Raising a lower bound one operator at a time: 6 electrons in 5 orbitals of formamidine with its N1–C bond stretched to 2.30 Å

Formamidine (CH₄N₂, SMILES NC=N, with its heavy atoms numbered from the left), with its N1–C bond stretched from 1.36 to 2.30 Å. Bond lengths in Å: C–N3 1.26; C–H6 1.08. We keep 6 electrons in 5 atom-centred combinations of RHF/6-31G* orbitals, and freeze the other 18. They are 1 = sp(C→H6), 2 = s(H6), 3 = p(N1), 4 = p(C), 5 = p(N3).

Let a_p and b_p remove an up and a down electron from orbital p, and E_pq = a_p†a_q + b_p†b_q. Then H = Σ h_pq E_pq + ½ Σ (pq|rs) (E_pq E_rs − δ_qr E_ps) is defined by these rounded integrals, with h_pq = h_qp and (pq|rs) = (qp|rs) = (rs|pq). Any others are set to zero. That can drop small repulsion integrals, apart from their mean field, which we add to h. With that and the rounding, this H is only a model of the active space. Energies are in millihartree.
h11 = −2426, h22 = −1856, h33 = −1782, h44 = −2172, h55 = −1818, h12 = −437, h13 = −2, h14 = −6, h15 = 1, h23 = −6, h25 = −1, h34 = −6, h35 = 3, h45 = −137
(11|11) = 839, (11|22) = 503, (11|33) = 218, (11|44) = 620, (11|55) = 327, (22|22) = 793, (22|33) = 178, (22|44) = 377, (22|55) = 245, (33|33) = 659, (33|44) = 218, (33|55) = 160, (44|44) = 621, (44|55) = 361, (55|55) = 723
(12|12) = 13, (14|14) = 81, (15|15) = 2, (24|24) = 5, (45|45) = 7
(11|12) = 11, (11|34) = −9, (11|45) = −17, (22|12) = 19, (22|34) = −4, (22|45) = −6, (33|12) = −2, (33|14) = 3, (33|34) = −2, (33|35) = 3, (33|45) = −3, (44|12) = −5, (44|34) = −8, (44|45) = −6, (55|12) = −5, (55|34) = −5, (55|35) = 2, (55|45) = −12
(13|14) = −2, (14|15) = −8, (14|24) = 5

E₀ is the lowest energy of this finite-basis H for 6 electrons with total spin 0. ⟨H⟩ is linear in the moments γ_pq = ⟨E_pq⟩ and Γ(pq|rs) = ⟨E_pq E_rs⟩ − δ_qr γ_ps, the spin-free one- and two-electron reduced density matrices (RDMs). As H is real, we can take the state to be real, with γ_pq = γ_qp and Γ(pq|rs) = Γ(rs|pq) = Γ(qp|sr). Minimizing ⟨H⟩ over all values of the moments that meet a chosen set of necessary conditions is a semidefinite program, and gives a lower bound (the variational 2-RDM method, or bootstrap).

Our operators are the excitations E_pq, the triplet excitations M_pq = √6 b_p†a_q, the singlet pairs S_pq = b_q a_p + b_p a_q, the triplet pairs T_pq = √6 a_q a_p, the hole pairs S† and T†, and c_p = √2 a_p and c†. The square roots only clear fractions. Averaging a state over all directions of its spin leaves γ and Γ unchanged, so we always do so, for trial states too. Then γ and Γ determine the averages of our operators' products. Normal ordering gives
⟨E_pq†E_rs⟩ = δ_pr γ_qs + Γ(qp|rs)
⟨M_pq†M_rs⟩ = 3δ_pr γ_qs − Γ(qp|rs) − 2Γ(qs|rp)
⟨S_pq†S_rs⟩ = Γ(pr|qs) + Γ(ps|qr)
For holes, add 2δ_pq w_rs + 2δ_rs w_pq − δ_ps w_rq − δ_rq w_ps to each Γ(pq|rs), where w = δ − γ.

The N-representability conditions that we impose are:
- Sum rules, two for the number of electrons and one for the total spin: Σ γ_pp = 6, Σ_r Γ(pq|rr) = 5γ_pq and Σ_r Γ(pr|rq) = −γ_pq.
- Box bounds: 0 ≤ γ_pp ≤ 2, 0 ≤ Γ(pp|qq) ≤ 4, and any other γ is within ±1 and Γ within ±2.
- ⟨A†A⟩ ≥ 0 for each single operator A above.
- The square O†O has ⟨O†O⟩ ≥ 0 for every real combination O of the operators in a chosen basis, so that their moment matrix ⟨A†B⟩ is positive semidefinite. It has a block for each type of operator, and the constant 1 counts as type E. Complete blocks give the P (S, T), Q (S†, T†) and G (E, M) conditions.

This H is small enough to diagonalize, so we do that first. To make a trial state, we take the main kets of the exact lowest state, and optimize and round their amplitudes. This trial state, which we don't normalize, gives an upper bound. In its kets, pq creates the singlet pair a_p†b_q† + a_q†b_p†, and pp creates a_p†b_p†.
ψ = 100|12 33 45⟩ + 99|11 33 45⟩ + 88|11 33 55⟩ + 78|12 33 55⟩ + 66|22 33 45⟩ + 50|12 33 44⟩ + 49|22 33 55⟩ + 48|11 33 44⟩ + 37|22 33 44⟩ + 9|11 34 55⟩ − 9|11 35 44⟩ − 9|12 35 44⟩ + 8|12 34 55⟩ + 7|14 25 33⟩ − 7|22 35 44⟩ + 6|22 34 55⟩ − 6|33 44 55⟩
Its energy is U ≈ −8206.713, and its correlation energy, counted from the determinant of its most occupied natural orbitals, is 47. The orbitals hold 1.18, 0.82, 1.99, 0.87 and 1.14 electrons. By the gap we mean U minus the lower bound, and by a gain or loss a rise or fall of the lower bound. We also solve with complete blocks beforehand, and use that bound and E₀ to judge our progress and decide when to stop.

We start with the operators that act only within orbitals {1, 2, 4, 5} or {3}:
Complete blocks: c, c†
Block E: all but E13, E23, E31, E32, E34, E35, E43 and E53
Block M: all but M13, M23, M31, M32, M34, M35, M43 and M53
Block S: all but S13, S23, S34 and S35
Block S†: all but S13†, S23†, S34† and S35†
Block T: all but T13, T23, T34 and T35
Block T†: all but T13†, T23†, T34† and T35†
The bound is then −8288.5.

At each step we look for single operators or small groups that would rule out the current minimizer, and shortlist them, mainly by cheap estimates that use ψ. We try each candidate by solving again, and keep the one that raises the bound most per operator. Those that we show or work through are picked afterwards: the winner, and a sample that favours large gains and violations. Choices are made before rounding, and ties or very near ties are broken arbitrarily. Gains, losses and computed bounds follow from the rounded gaps, so a very small gain or loss shows as zero. Moments, matrix entries, weights and other diagnostics are each rounded from unrounded values, so they can disagree in the last digits, or show as zero when small. Numbers are computed in floating point unless they are called proved. Proved bounds are rounded outwards, and the windows between them come from the printed numbers, as do percentages. By the minimizer we mean the optimal moments, taken near their analytic centre if they aren't unique.

The dual solution is a certificate: it writes ⟨H⟩ as the bound plus nonnegative terms, such as weighted squares. A term's slack is its value in ψ, so the slacks add up to the gap and show where the bound, or ψ, falls short. In a tight certificate, an operator's square can therefore have a large weight only if the operator nearly annihilates ψ. A certificate's split into squares isn't unique, so squares that we quote in different places can come from different splits. In tables, O combines the new operators, and perhaps some already in the basis, so that its square has a negative average at the minimizer.

Step 1. The gap is 81.8. We try 33 candidates, and show 6.
Slack in each block or other part of the certificate, leaving out any that rounds to zero: box bounds 79, E 2, M 1.
Terms with most slack, taking at most one from each block: 8.0(2 − Γ(11|34)) has 15; 6.0(2 + Γ(33|34)) has 13; 6.0(2 − Γ(34|44)) has 12.
The off-diagonal moments that lower the minimizer's energy most, relative to ψ, are Γ(11|34) = 2 (0.13 in ψ; coefficient −18 in ⟨H⟩, counting every term with this moment), Γ(34|44) = 2 (0.06 in ψ; coefficient −16 in ⟨H⟩) and Γ(33|35) = −2 (−0.09 in ψ; coefficient 6 in ⟨H⟩).
add | O | ⟨O†O⟩ | in ψ | gain
E34 | E34 + 0.7 E22 − 0.7 E44 | −5.3 | 0.39 | 42.7
E43 | E43 + 0.8 E22 − 0.8 E44 | −5.0 | 1.4 | 37.1
M34 | M33 − M34 | −13 | 0.1 | 36.1
M35 | M33 − M35 | −11 | <0.1 | 19.2
S23 | S24 + 0.9 S23 | −4.4 | 1.2 | 3.2
S34† | S33† + S34† | −8.4 | 0.01 | 31.6
We keep E34, which moves an electron from p(C) to p(N1). To see why E34 and E11 go together, note that E34|12 35 44⟩ = −E11|12 33 45⟩. These kets have amplitudes −9 and 100 in ψ, so they cancel in E34 − 0.09 E11. Its square averages to 0.0071 in ψ, against 0.016 for E34 alone. The new certificate has E34 in the square of E34 − 0.18 E11 − 0.15 E44 + 0.38 + …, with weight 39, and its cross terms with E34 supply −14 of the coefficient −18 of Γ(11|34) in ⟨H⟩.

Step 2. The gap is 39.1. We try 33 candidates, and show 11.
Terms with most slack: 4.0(2 − Γ(13|41)) has 8; 4.0(2 − Γ(13|14)) has 8.
(a) The minimizer has Γ(33|35) = −2 (−0.09 in ψ; coefficient 6 in ⟨H⟩), γ33 = 1.99, Γ(33|33) = 1.97, Γ(33|55) = 2.27 and Γ(35|53) = −1.13. For O = M33 − 0.8 M53,
⟨O†O⟩ = [3γ33 − 3Γ(33|33)] + 0.64[3γ33 − 2Γ(33|55) − Γ(35|53)] + 4.8Γ(33|35) = 0.06 + 1.64 − 9.60 = −7.90, against 1.2 in ψ.
Adding M53 would constrain Γ(33|35), Γ(23|52), Γ(13|51) and Γ(35|55), whose box-bound terms have slack 7.2 + 4.4 + 4.3 + 3.4 = 19.3. It gains 16.5.
(b) The minimizer has Γ(33|35) = −2 (−0.09 in ψ; coefficient 6 in ⟨H⟩). For A = S33† and B = S35†,
⟨A†A⟩ = 4 − 4γ33 + 2Γ(33|33) = 0
⟨A†B⟩ = −2γ35 + 2Γ(33|35) = −3.80, ⟨B†B⟩ = 2 − γ33 − γ55 + Γ(33|55) + Γ(35|53) = 0.01
So O = A + B has ⟨O†O⟩ = −7.6, against 0.01 in ψ.
Adding S35† would constrain Γ(33|35) and Γ(35|55), whose box-bound terms have slack 7.2 + 3.4 = 10.6. It gains 20.0.
(c) The minimizer has Γ(13|41) = 2 (−0.06 in ψ; coefficient −4 in ⟨H⟩), Γ(13|51) = 2 (0.05 in ψ; coefficient 0 in ⟨H⟩), γ11 = 1.17, Γ(13|31) = −1.16, Γ(14|41) = −0.55, Γ(14|51) = −0.54 and Γ(15|51) = −0.64. For O = E31 − 0.7 E41 − 0.7 E51,
⟨O†O⟩ = [γ11 + Γ(13|31)] + 0.49[γ11 + Γ(14|41)] + 0.49[γ11 + Γ(15|51)] − 1.4Γ(13|41) − 1.4Γ(13|51) + 0.98Γ(14|51) = 0.01 + 0.30 + 0.26 − 2.80 − 2.80 − 0.53 = −5.56, against 0.07 in ψ.
Adding E31 would constrain Γ(13|41), Γ(13|14) and Γ(13|51), whose box-bound terms have slack 8.3 + 8.0 + 4.3 = 20.6. It gains 23.7.
Gains from other candidates: E32 → 9.0; E35 → 19.9; E53 → 16.5; M13 → 8.5; M35 → 19.4; S35 → 14.9; S23† → 4.6; T35† → 0.5.
We keep E31, which moves an electron from sp(C→H6) to p(N1). Note that E31|11 34 55⟩ = E51|11 33 45⟩. These kets have amplitudes 9 and 99 in ψ, so they cancel in E31 − 0.091 E51. Its square averages to 0.00093 in ψ, against 0.0063 for E31 alone. The new certificate has E31 in the square of E31 − 0.16 E14 − 0.16 E41 − 0.16 E51 + …, with weight 12, and its cross terms with E31 supply all of the coefficient −4 of Γ(13|41) in ⟨H⟩.

Step 3. The gap is 15.42. We try 31 candidates, and show 11.
Terms with most slack: 4.0(2 − Γ(23|52)) has 7.9; 2.0(2 + Γ(33|35)) has 3.8.
(a) The minimizer has Γ(33|35) = −2 (−0.09 in ψ; coefficient 6 in ⟨H⟩). For A = S33† and B = S35†,
⟨A†A⟩ = 4 − 4γ33 + 2Γ(33|33) = 0
⟨A†B⟩ = −2γ35 + 2Γ(33|35) = −3.79, ⟨B†B⟩ = 2 − γ33 − γ55 + Γ(33|55) + Γ(35|53) = 0.01
So O = A + B has ⟨O†O⟩ = −7.6, against 0.01 in ψ.
Adding S35† would constrain Γ(33|35), whose box-bound term has slack 3.8. It gains 11.39.
(b) The minimizer has Γ(33|35) = −2 (−0.09 in ψ; coefficient 6 in ⟨H⟩), γ33 = 1.99, γ35 = −0.10, γ55 = 1.15, Γ(33|33) = 1.97, Γ(33|55) = 2.27 and Γ(35|53) = −1.13. For O = M33 − M35,
⟨O†O⟩ = [3γ33 − 3Γ(33|33)] + [3γ55 − 2Γ(33|55) − Γ(35|53)] − 2[3γ35 − 3Γ(33|35)] = 0.06 + 0.04 − 11.40 = −11.30, against less than 0.1 in ψ.
Adding M35 would constrain Γ(23|52) and Γ(33|35), whose box-bound terms have slack 7.9 + 3.8 = 11.7. It gains 10.88.
(c) For O = M33 − 0.8 M53,
⟨O†O⟩ = [3γ33 − 3Γ(33|33)] + 0.64[3γ33 − 2Γ(33|55) − Γ(35|53)] + 4.8Γ(33|35) = 0.06 + 1.64 − 9.60 = −7.90, against 1.2 in ψ.
Adding M53 would constrain Γ(23|52) and Γ(33|35), whose box-bound terms have slack 7.9 + 3.8 = 11.7. It gains 8.42.
Gains from other candidates: E35 → 10.50; E53 → 8.40; S34 → 0.00; S35 → 6.25; S13† → 0.01; S34† → 0.04; T23 → 0.00; T23† → 0.00.
We keep S35†, which puts a singlet pair into p(N1) and p(N3). Note that S35†|12 35 44⟩ = −S44†|12 33 55⟩. These kets have amplitudes −9 and 78 in ψ, so they cancel in S35† − 0.12 S44†. Its square averages to 0.00016 in ψ, against 0.012 for S35† alone. The new certificate has S35† in the square of S35† − 0.17 S44† + 0.1 S33† + 0.07 S55† + …, with weight 15, and its cross terms with S35† supply all of the coefficient 6 of Γ(33|35) in ⟨H⟩.

If a square averages to −v at the minimizer, forcing it up to zero should raise the bound by about kv²/2, where k is its stiffness. A new operator often gains more than that, since it allows other squares too. One extra solve gives the stiffness of every square: 1/k = gᵀ(∇²Φ)⁻¹g, where g is the gradient of that average with respect to the independent moments, and Φ = −μ Σ log det is the interior-point solver's barrier, summed over the blocks and scalar inequalities, at the central path's point with μ = gap/200. These estimates can be a poor guide, so we leave them out at steps where box bounds account for much of the gap, and out of a step's table, or its set of worked examples, if that has an estimate far above the gap.

Step 4. The gap is 4.03. We try 31 candidates, and show 13.
Terms with most slack: the square of E41 − 0.94 E14 − 0.78 E25 − 0.57 E42 + … with weight 34 has 0.9; the square of M22 + 0.65 M11 + 0.52 M45 + 0.47 M55 + … with weight 68 has 0.5; the square of c3† + 0.09 c4† − 0.03 c5† + … with weight 244 has 0.23.
(a) The minimizer has Γ(23|42) = −0.25 (−0.05 in ψ; coefficient 0 in ⟨H⟩). For A = S23† and B = S24†,
⟨A†A⟩ = 2 − γ22 − γ33 + Γ(22|33) + Γ(23|32) = 0.00
⟨A†B⟩ = −γ34 + Γ(22|34) + Γ(23|42) = −0.31, ⟨B†B⟩ = 2 − γ22 − γ44 + Γ(22|44) + Γ(24|42) = 0.73
So O = A + 0.4B has ⟨O†O⟩ = −0.13, against 0.068 in ψ.
Adding S23† would give the enlarged matrix the lowest eigenvalue −0.19, whose eigenvector's square has stiffness 0.017, which suggests a gain of less than 0.01. It gains 1.15.
(b) The minimizer has Γ(23|42) = −0.25 (−0.05 in ψ; coefficient 0 in ⟨H⟩). For A = M34, B = M22 and C = M21,
⟨A†A⟩ = 3γ44 − 2Γ(33|44) − Γ(34|43) = 0.02
⟨A†B⟩ = −Γ(22|34) − 2Γ(23|42) = 0.43, ⟨B†B⟩ = 3γ22 − 3Γ(22|22) = 1.72
⟨A†C⟩ = −Γ(12|34) − 2Γ(14|32) = −0.08, ⟨B†C⟩ = 3γ12 − 3Γ(12|22) = 1.76, ⟨C†C⟩ = 3γ11 − 2Γ(11|22) − Γ(12|21) = 1.81
So O = A − 0.8B + 0.7C has ⟨O†O⟩ = −0.76, against 0.022 in ψ.
Adding M34 would give eigenvalue −0.44 and stiffness 0.0042, so we expect less than 0.01. It gains 0.78.
Gains from other candidates: E13 → 0.72; E23 → 0.00; E35 → 0.02; M23 → 0.00; M31 → 0.95; M35 → 0.01; S35 → 0.09; S34† → 0.16; T13 and T23 → 0.02; T23 → 0.02; T35† → 0.20.
We keep S23†, which puts a singlet pair into s(H6) and p(N1). Note that S23†|12 35 44⟩ = S24†|12 33 45⟩. These kets have amplitudes −9 and 100 in ψ, so they cancel in S23† + 0.09 S24†. Its square averages to 0.000076 in ψ, against 0.0063 for S23† alone. The new certificate has S23† in the square of S23† + 0.07 S24† − 0.05 S35† + …, with weight 66, and its cross terms with S23† supply −10 of the coefficient −12 of γ34 in ⟨H⟩.

Step 5. The gap is 2.883. We try 29 candidates, and show 9.
Slack by part: E 1.58, M 0.56, S 0.16, S† 0.35, T† 0.14, c† 0.09.
Terms with most slack: the square of E25 + 0.84 E14 − 0.79 E41 + 0.73 E15 + … with weight 36 has 0.9; the square of M22 + 0.82 M11 + 0.69 M45 + 0.49 M55 + … with weight 44 has 0.5.
Off the diagonal, the energy is lowered most by Γ(14|41) = −0.550 (−0.539 in ψ; coefficient 81 in ⟨H⟩), Γ(14|15) = 0.026 (0.012 in ψ; coefficient −16 in ⟨H⟩), Γ(14|14) = −0.0132 (−0.0108 in ψ; coefficient 81 in ⟨H⟩) and Γ(34|55) = 0.178 (0.159 in ψ; coefficient −10 in ⟨H⟩).
The minimizer has Γ(14|32) = 0 (−0.05 in ψ; coefficient 0 in ⟨H⟩). For A = M34, B = M11 and C = M21,
⟨A†A⟩ = 3γ44 − 2Γ(33|44) − Γ(34|43) = 0.02
⟨A†B⟩ = −Γ(11|34) − 2Γ(13|41) = 0.01, ⟨B†B⟩ = 3γ11 − 3Γ(11|11) = 1.72
⟨A†C⟩ = −Γ(12|34) − 2Γ(14|32) = −0.13, ⟨B†C⟩ = −3Γ(11|12) = −1.76, ⟨C†C⟩ = 3γ11 − 2Γ(11|22) − Γ(12|21) = 1.81
So O = A + 0.8B + 0.8C has ⟨O†O⟩ = −0.17, against 0.016 in ψ.
Adding M34 would give eigenvalue −0.095 and stiffness 0.0027, so we expect less than 0.001. It gains 0.074.
Other candidates:
add | lowest eigenvector of the enlarged matrix | eigenvalue −v | eigenvector's square in ψ | k | kv²/2 | gain
E35 | 0.8 E35 + 0.4 E22 − 0.4 E21 − 0.2 E44 + … | −0.070 | 0.0091 | 0.018 | <0.001 | 0.121
E43 | 0.6 E34 + 0.5 E33 − 0.4 E44 + 0.1 E43 + … | −0.0052 | 0.00091 | 4700 | 0.064 | 0.097
E53 | 0.5 E11 − 0.4 E12 − 0.4 E33 + 0.1 E53 + … | −0.010 | 0.0042 | 0.47 | <0.001 | 0.051
M32 | 0.7 M32 + 0.5 M51 − 0.3 M52 + 0.3 M41 + … | −0.14 | 0.014 | 0.0023 | <0.001 | 0.043
M35 | 0.7 M35 + 0.6 M54 + 0.3 M44 − 0.1 M55 + … | −0.10 | 0.003 | 0.0010 | <0.001 | 0.046
S34 | 0.6 S44 − 0.5 S12 − 0.4 S45 − 0.09 S34 + … | −0.0043 | 0.0015 | 0.46 | <0.001 | 0.000
S35 | 0.5 S12 + 0.5 S55 − 0.4 S44 + 0.1 S35 + … | −0.0057 | 0.0038 | 1500 | 0.024 | 0.076
T35† | 0.7 T35† − 0.7 T45† + 0.2 T12† + … | −0.0050 | 0.0023 | 1700 | 0.021 | 0.028
We keep E35, which moves an electron from p(N3) to p(N1). Note that E35|12 35 44⟩ = E45|12 33 45⟩. These kets have amplitudes −9 and 100 in ψ, so they cancel in E35 + 0.09 E45. Its square averages to 0.00021 in ψ, against 0.017 for E35 alone. The new certificate has E35 in the square of E35 − 0.75 E34 + 0.11 E55 + 0.11 E45 + …, with weight 41, and its cross terms with E35 supply −61 of the coefficient −274 of γ45 in ⟨H⟩.

Step 6. The gap is 2.762. We try 29 candidates, and show 10.
The minimizer has Γ(15|32) = 0 (0.05 in ψ; coefficient 0 in ⟨H⟩). For A = M35, B = M21 and C = M22,
⟨A†A⟩ = 3γ55 − 2Γ(33|55) − Γ(35|53) = 0.02
⟨A†B⟩ = −Γ(12|35) − 2Γ(15|32) = 0.099, ⟨B†B⟩ = 3γ11 − 2Γ(11|22) − Γ(12|21) = 1.81
⟨A†C⟩ = −Γ(22|35) − 2Γ(23|52) = 0.022, ⟨B†C⟩ = 3γ12 − 3Γ(12|22) = 1.76, ⟨C†C⟩ = 3γ22 − 3Γ(22|22) = 1.72
So O = A − 0.8B + 0.8C has ⟨O†O⟩ = −0.10, against 0.034 in ψ.
Adding M35 would give eigenvalue −0.075 and stiffness 0.0025, so we expect less than 0.001. It gains 0.066.
Other candidates:
add | eigenvector | −v | in ψ | k | kv²/2 | gain
E13 | 0.6 E25 + 0.4 E15 + 0.4 E14 − 0.06 E13 + … | −0.0019 | 0.0062 | 51000 | 0.092 | 0.190
E32 | 0.7 E32 − 0.4 E41 − 0.4 E52 + 0.3 E42 + … | −0.041 | 0.0057 | 0.017 | <0.001 | 0.164
M34 | 0.7 M34 + 0.6 M21 + 0.3 M11 − 0.2 M22 + … | −0.088 | 0.0040 | 0.0025 | <0.001 | 0.054
S13 | 0.6 S24 − 0.6 S25 − 0.4 S14 − 0.07 S13 + … | −0.0047 | 0.0065 | 0.46 | <0.001 | 0.000
S35 | 0.6 S12 + 0.5 S55 − 0.4 S44 + 0.1 S35 + … | −0.0066 | 0.0039 | 960 | 0.021 | 0.039
S13† | 0.8 S13† + 0.3 S25† − 0.3 S14† − 0.3 S24† + … | −0.049 | 0.0062 | 0.0065 | <0.001 | 0.017
T13, T23 | 0.5 T24 − 0.4 T25 − 0.4 T14 + 0.4 T15 + … | −0.0076 | 0.011 | 0.042 | <0.001 | 0.027
T23 | T12 − 0.04 T15 + 0.03 T25 − 0.018 T23 + … | −0.00065 | 0.0037 | 47000 | 0.010 | 0.027
T23† | 0.8 T12† + 0.6 T23† + 0.08 T45† + 0.07 T24† + … | −0.0023 | 0.0030 | 1000 | 0.003 | 0.003
We keep E13, which moves an electron from p(N1) to sp(C→H6).

With 6 operators added, the bound is −8209.285 and the gap is 2.572. We stop here, because little is left to gain in this way.

To judge what completing one block would gain, we can add up kv²/2 over the negative eigenvectors that it would have at the last minimizer:
block | lowest eigenvalue | Σ kv²/2 | gain
E | −0.040 | 0.004 | 0.165
M | −0.12 | <0.001 | 0.308
S | −0.031 | <0.001 | 0.046
S† | −0.048 | <0.001 | 0.116
T | −0.0086 | <0.001 | 0.020
T† | −0.033 | <0.001 | 0.120
Completing every block, which gives all of P, Q and G, would leave a gap of 2.148. Adding the T1 and T2 conditions as well, ⟨O†O + OO†⟩ ≥ 0 for every cubic O, would leave 0.112.

To see which of the first 5 choices still matter, we take each out of the final basis in turn:
operators | gain when added | loss if removed now
E34 | 42.7 | 36.8
E31 | 23.7 | 1.33
S35† | 11.39 | 0.047
S23† | 1.15 | 0.72
E35 | 0.121 | 0.207

Call an orbital full if it holds over 1.5 electrons in ψ, empty if under 0.5, and otherwise half-full. This is what the bound loses when a whole class of operators is taken out of the basis, leaving aside the constant and any linear operators:
block | takes electrons from | puts them into | operators | loss
E | half-full | half-full | 16 | 46.0
E | full | half-full | 1 | 0.190
E | half-full | full | 3 | 40.4
E | full | full | 1 | 0.000
M | half-full | half-full | 16 | 2.93
M | full | full | 1 | 0.000
S | half-full, half-full | – | 10 | 0.85
S | full, full | – | 1 | 0.000
S† | – | half-full, half-full | 10 | 3.88
S† | – | full, half-full | 2 | 1.51
S† | – | full, full | 1 | 0.030
T | half-full, half-full | – | 6 | 0.001
T† | – | half-full, half-full | 6 | 0.073

The sum-of-squares certificate for the conditions that we chose, rounded to rational numbers and verified in exact arithmetic, proves E₀ ≥ −8209.285. These are some of its main squares:
weight | operator | slack
370 | E22 + 0.46 E12 − 0.31 E21 − 1.02 + … | 0.28
108 | E11 − 0.5 E12 + 0.32 E21 − 1 + … | 0.09
95 | S12† + 0.87 S11† + 0.41 S22† + 0.12 S55† + … | 0.09
60 | E25 + 0.73 E15 + 0.51 E14 − 0.5 E52 + … | 0.84
57 | M11 + 0.69 M45 + 0.56 M21 + 0.56 M55 + … | 0.22
29 | M22 + 0.88 M12 + 0.53 M45 − 0.44 M21 + … | 0.14
The operator E22 − 0.8 E21 takes an electron from the antibonding combination of s(H6) and sp(C→H6), φ2 − 0.8φ1 (where φ_p is orbital p), which holds only 0.017 electrons. So its square averages to only 0.036 in ψ, against 1.1 for E22 alone.

With the trial state, we have proved −8209.285 ≤ E₀ ≤ −8206.712, a window of 2.573, or 5.5% of ψ's correlation energy. Our earlier diagonalization gave E₀ ≈ −8206.824, so the lower bound is off by 2.461 and the upper by 0.112.